Heat-bath dynamics of sequences of 5 letters with forbidden neighbours

Each site of an infinite chain holds one of a, b, c, d, e. There may be no string ce, de, ec or ed. All allowed configurations have equal weight. At rate 1 each site is redrawn given all the others. Bound the generator's gap Δ in equilibrium.

All bounds are rounded outwards (lower ones down, upper ones up). The percentage width comes from the printed bounds, as does the percentage after “at least”, which is rounded down.

Minus the generator is H = Σhᵢ, with projectors hᵢ = 1 − (conditional average over site i). In each context, with a dot for that site, the odds of a:b:c:d:e are
1:1:1:1:1 in a·a a·b b·a b·b
1:1:1:1:0 in a·c a·d b·c b·d c·a c·b c·c c·d d·a d·b d·c d·d
1:1:0:0:1 in a·e b·e e·a e·b e·e
1:1:0:0:0 in c·e d·e e·c e·d
The moves connect all fillings of 2 or more sites, so only constants are invariant.

Path coupling gives Δ ≥ κ if a one-site difference between two copies always heals faster, by κ, than it spreads. The same update rule extends to forbidden configurations, so the copies may pass through those. The difference heals at rate 1, and spreads at the total variation by which it shifts a neighbour's law. When the site beyond is a, b, c, d, e, that is:
difference | either side | worst total
a/b | 0, 0, 0, 0, 0 | 0
a/c | 1/5, 1/5, 0, 0, 1/3 | 2/3
a/d | 1/5, 1/5, 0, 0, 1/3 | 2/3
a/e | 2/5, 2/5, 1/2, 1/2, 0 | 1
b/c | 1/5, 1/5, 0, 0, 1/3 | 2/3
b/d | 1/5, 1/5, 0, 0, 1/3 | 2/3
b/e | 2/5, 2/5, 1/2, 1/2, 0 | 1
c/d | 0, 0, 0, 0, 0 | 0
c/e | 1/2, 1/2, 1/2, 1/2, 1/3 | 1
d/e | 1/2, 1/2, 1/2, 1/2, 1/3 | 1
So κ = 1 − 1 = 0, which fails.

H² is H plus anticommutators, and only nearby ones can be negative. They obey {hᵢ,hⱼ} ≥ −c(hᵢ + hⱼ), with c the largest canonical correlation below 1 between the two sites, given the rest. The leading cases, one for each nonzero value:
context | joint weights | c²
a··a | [[1,1,1,1,1], [1,1,1,1,1], [1,1,1,1,0], [1,1,1,1,0], [1,1,0,0,1]] | (36x − 1)(25x − 4) = 0, x = 4/25
a··c | [[1,1,1,1,0], [1,1,1,1,0], [1,1,1,1,0], [1,1,1,1,0], [1,1,0,0,0]] | 1/10
a··e | [[1,1,0,0,1], [1,1,0,0,1], [1,1,0,0,0], [1,1,0,0,0], [1,1,0,0,1]] | 2/15
c··e | [[1,1,0,0,1], [1,1,0,0,1], [1,1,0,0,0], [1,1,0,0,0], [0,0,0,0,0]] | 1/6
So c ≤ 0.409: H² ≥ (1 − 2c)H gives Δ ≥ 0.182.

The transfer matrix on a, b, c, d, e is [[1,1,1,1,1], [1,1,1,1,1], [1,1,1,1,0], [1,1,1,1,0], [1,1,0,0,1]]. From x²(x³ − 5x² + 2x + 4) = 0 its top eigenvalue is 4.323, with eigenvector (1, 1, 0.8608, 0.8608, 0.6018). Unrounded, these give P(a) = 0.260, P(b) = 0.260, P(c) = 0.193, P(d) = 0.193, P(e) = 0.094.

Upper bounds. A test function Σₓe^(ikx)uₓ gives Δ ≤ f/S, its Dirichlet form over its variance, per site. Below, [w] is 1 where the string w occurs and 0 elsewhere. For u = [e] at k = 0, f sums probability × rate × |change|² over one direction of each move that contributes: a(e→a)a 0.013917 × 1/5 × 1; a(e→a)b 0.013917 × 1/5 × 1; a(e→a)e 0.0083752 × 1/3 × 1; a(e→b)a 0.013917 × 1/5 × 1; a(e→b)b 0.013917 × 1/5 × 1; a(e→b)e 0.0083752 × 1/3 × 1; a(e→c)a 0.013917 × 1/5 × 1; a(e→c)b 0.013917 × 1/5 × 1; a(e→d)a 0.013917 × 1/5 × 1; a(e→d)b 0.013917 × 1/5 × 1; b(e→a)a 0.013917 × 1/5 × 1; b(e→a)b 0.013917 × 1/5 × 1; b(e→a)e 0.0083752 × 1/3 × 1; b(e→b)a 0.013917 × 1/5 × 1; b(e→b)b 0.013917 × 1/5 × 1; b(e→b)e 0.0083752 × 1/3 × 1; b(e→c)a 0.013917 × 1/5 × 1; b(e→c)b 0.013917 × 1/5 × 1; b(e→d)a 0.013917 × 1/5 × 1; b(e→d)b 0.013917 × 1/5 × 1; e(e→a) 0.021791 × 1/3 × 1; e(e→b) 0.021791 × 1/3 × 1. S is the Fourier sum of the covariances at all distances, and both come from unrounded values. The best few distinct bounds from each length of string, with k the best multiple of π/2 or π/3 for each u:
u | mean | covariance at distance 0, 1, … | k | S | f | Δ ≤
[c] | 0.193 | 0.156, 0.00743, 0.00409 | 0 | 0.18170 | 0.14735 | 0.811
[e] | 0.0942 | 0.0853, 0.0129, 0.00624 | 0 | 0.1285 | 0.07023 | 0.547
[a] − [e] | 0.166 | 0.327, −0.0180, 0.00692 | π | 0.37691 | 0.30566 | 0.811
[c] − [e] | 0.0985 | 0.277, 0.0567, 0.0178 | 0 | 0.443 | 0.240 | 0.542
[ae] | 0.0362 | 0.0349, −0.00131, 0.000626 | 0 | 0.0337 | 0.0440 | 1.31
[ee] | 0.0218 | 0.0213, 0.00457, 0.000691 | 0 | 0.0328 | 0.0358 | 1.10
Optimizing u on 2, 3, 4 sites (16, 70, 302 parameters, 0.3 s) gives Δ ≤ 0.415, 0.405, 0.405 at k = 0.

Lower bounds. Let εₘ be the least nonzero level of m consecutive terms with the worst fixed boundary. Terms more than 1 apart commute, so their products are ≥ 0, and ‖h‖ ≤ 1. Squaring the block and adding its translates, as Knabe did, then gives Δ ≥ (mεₘ − 1)/(m − 1). Gosset and Mozgunov's weights j(m + 1 − j) on the terms give (25/18)(ε₃ − 3/10) at m = 3. A semidefinite program also finds a γ for which H² − γH splits into positive m-term pieces and positive distant products, so Δ ≥ γ.
m | largest matrix | εₘ ≥ | that boundary | Knabe | Gosset–Mozgunov | unknowns in the program | γ | seconds
2 | 21 | 0.5917 | c…e | 0.1834 | 0.1834 | 131 | 0.197 | 0.1
3 | 91 | 0.5111 | a…a | 0.266 | 0.293 | 3072 | 0.388 | 8

So 0.388 ≤ Δ ≤ 0.405, a width of 4.2% of the upper bound. The level ε₃ exceeds Δ by at least 26%.